Entropy of a five-state model with exclusions on the square lattice

Each site of the infinite square lattice is in one of the states a, b, c, d, e. Nearest neighbours may not form the pairs ae, bd, be, cc, cd, de or ee, in either order. All allowed configurations have weight 1. Bound κ = lim Z^(1/N), where Z sums these weights on a rectangle of N sites with free boundaries. The entropy per site is ln κ.

Bounds are rounded outwards (lower ones down, upper ones up). Gaps and percentages come from the printed numbers.

Let λₙ and μₙ be the growth factors of Z per row on an open strip and on a cylinder, with rows of n sites. Building Z column by column instead uses a matrix S that is symmetric, because the weights are mirror symmetric. Rayleigh's principle for S, with half of a strip as trial vector, gives κ^(n−m) ≥ λₙ/λₘ for odd m < n, and tr Sⁿ gives κⁿ ≤ μₙ for even n (Calkin–Wilf).

Each growth factor is the top eigenvalue of a transfer matrix T. Rows equivalent under spatial symmetry form one class. Entry (i, j) sums the weights of all rows of class j that can follow one of class i. Rows that are forbidden, or that nothing can follow, are left out.

Strip of 1, on a, b, c, d, e: T = [1 1 1 1 0; 1 1 1 0 0; 1 1 0 0 1; 1 0 0 1 0; 0 0 1 0 0] has the characteristic factor x⁵ − 3x⁴ − 2x³ + 6x² − 1, so λ₁ ≈ 3.0155.
Strip of 2, on aa, ab, ac, ad, bb, bc, ce, dd: T = [1 2 2 2 1 2 0 1; 1 2 2 1 1 2 0 0; 1 2 1 1 1 1 1 0; 1 1 1 2 0 0 0 1; 1 2 2 0 1 2 0 0; 1 2 1 0 1 1 1 0; 0 0 1 0 0 1 1 0; 1 0 0 2 0 0 0 1] maps (47, 42, 35, 24, 39, 32, 10, 14) to (366, 328, 271, 186, 304, 247, 77, 109), so 77/10 ≤ λ₂ ≤ 328/42. Numerically, λ₂ ≈ 7.7709. Closing it changes nothing, so μ₂ = λ₂.
Cylinder of 3, on aaa, aab, aac, aad, abb, abc, add, bbb, bbc, ddd: T = [1 3 3 3 3 6 3 1 3 1; 1 3 3 2 3 6 1 1 3 0; 1 3 2 2 3 4 1 1 2 0; 1 2 2 3 1 2 3 0 0 1; 1 3 3 1 3 6 0 1 3 0; 1 3 2 1 3 4 0 1 2 0; 1 1 1 3 0 0 3 0 0 1; 1 3 3 0 3 6 0 1 3 0; 1 3 2 0 3 4 0 1 2 0; 1 0 0 3 0 0 3 0 0 1] maps (32, 30, 25, 16, 29, 24, 9, 28, 23, 6) to (606, 566, 470, 300, 541, 445, 168, 525, 429, 113), so 445/24 ≤ μ₃ ≤ 606/32. Numerically, μ₃ ≈ 18.715.

Each eigenvalue lies between a Rayleigh quotient and the largest ratio (Tv)ᵢ/vᵢ of a positive vector (Collatz–Wielandt), and what follows uses those enclosures unrounded, or the exact values. The table takes the best m, and gives the least gap so far in ln κ over the entropy, Δ ≈ 0.979 per site. The time at n = 5 includes finding μ₅.
n | m | κ ≥ | κ ≤ | gap/Δ | time
2 | 1 | 2.5769 | 2.7877 | 8.0% | <0.01 s
3 | 1 | 2.6132 | – | 6.6% | <0.01 s
4 | 3 | 2.6581 | 2.6655 | 0.28% | 0.01 s
5 | 3 | 2.6592 | – | 0.24% | 0.04 s
6 | 5 | 2.66086 | 2.66135 | 0.019% | 0.4 s
7 | 5 | 2.66094 | – | 0.016% | 0.4 s
8 | 7 | 2.661070 | 2.661110 | 0.0015% | 12 s

Parity matters here: μ₃^(1/3) = 2.6550 is below κ. In ln κ, the row n = 4 lies 0.11% of Δ below the best lower bound and 0.17% above the best upper one, whereas the naive λ₄^(1/4) = 2.720 lies 2.2% above the upper. The trial vector may also weight the states a, b, c, d, e along each side of the strip: (4, 4, 3, 2, 1) lifts √(λ₃/λ₁) from 2.6132 to 2.6598, and (4, 4, 3, 2, 1) lifts √(λ₅/λ₃) from 2.659224 to 2.661076.

Altogether 2.661076 ≤ κ ≤ 2.661110, so 0.978730 ≤ ln κ ≤ 0.978744. Averaging each interaction independently, like Pauling, gives κ ≈ 5 × (13/25)² = 1.3520, whose logarithm lies 69% of Δ below the lower bound.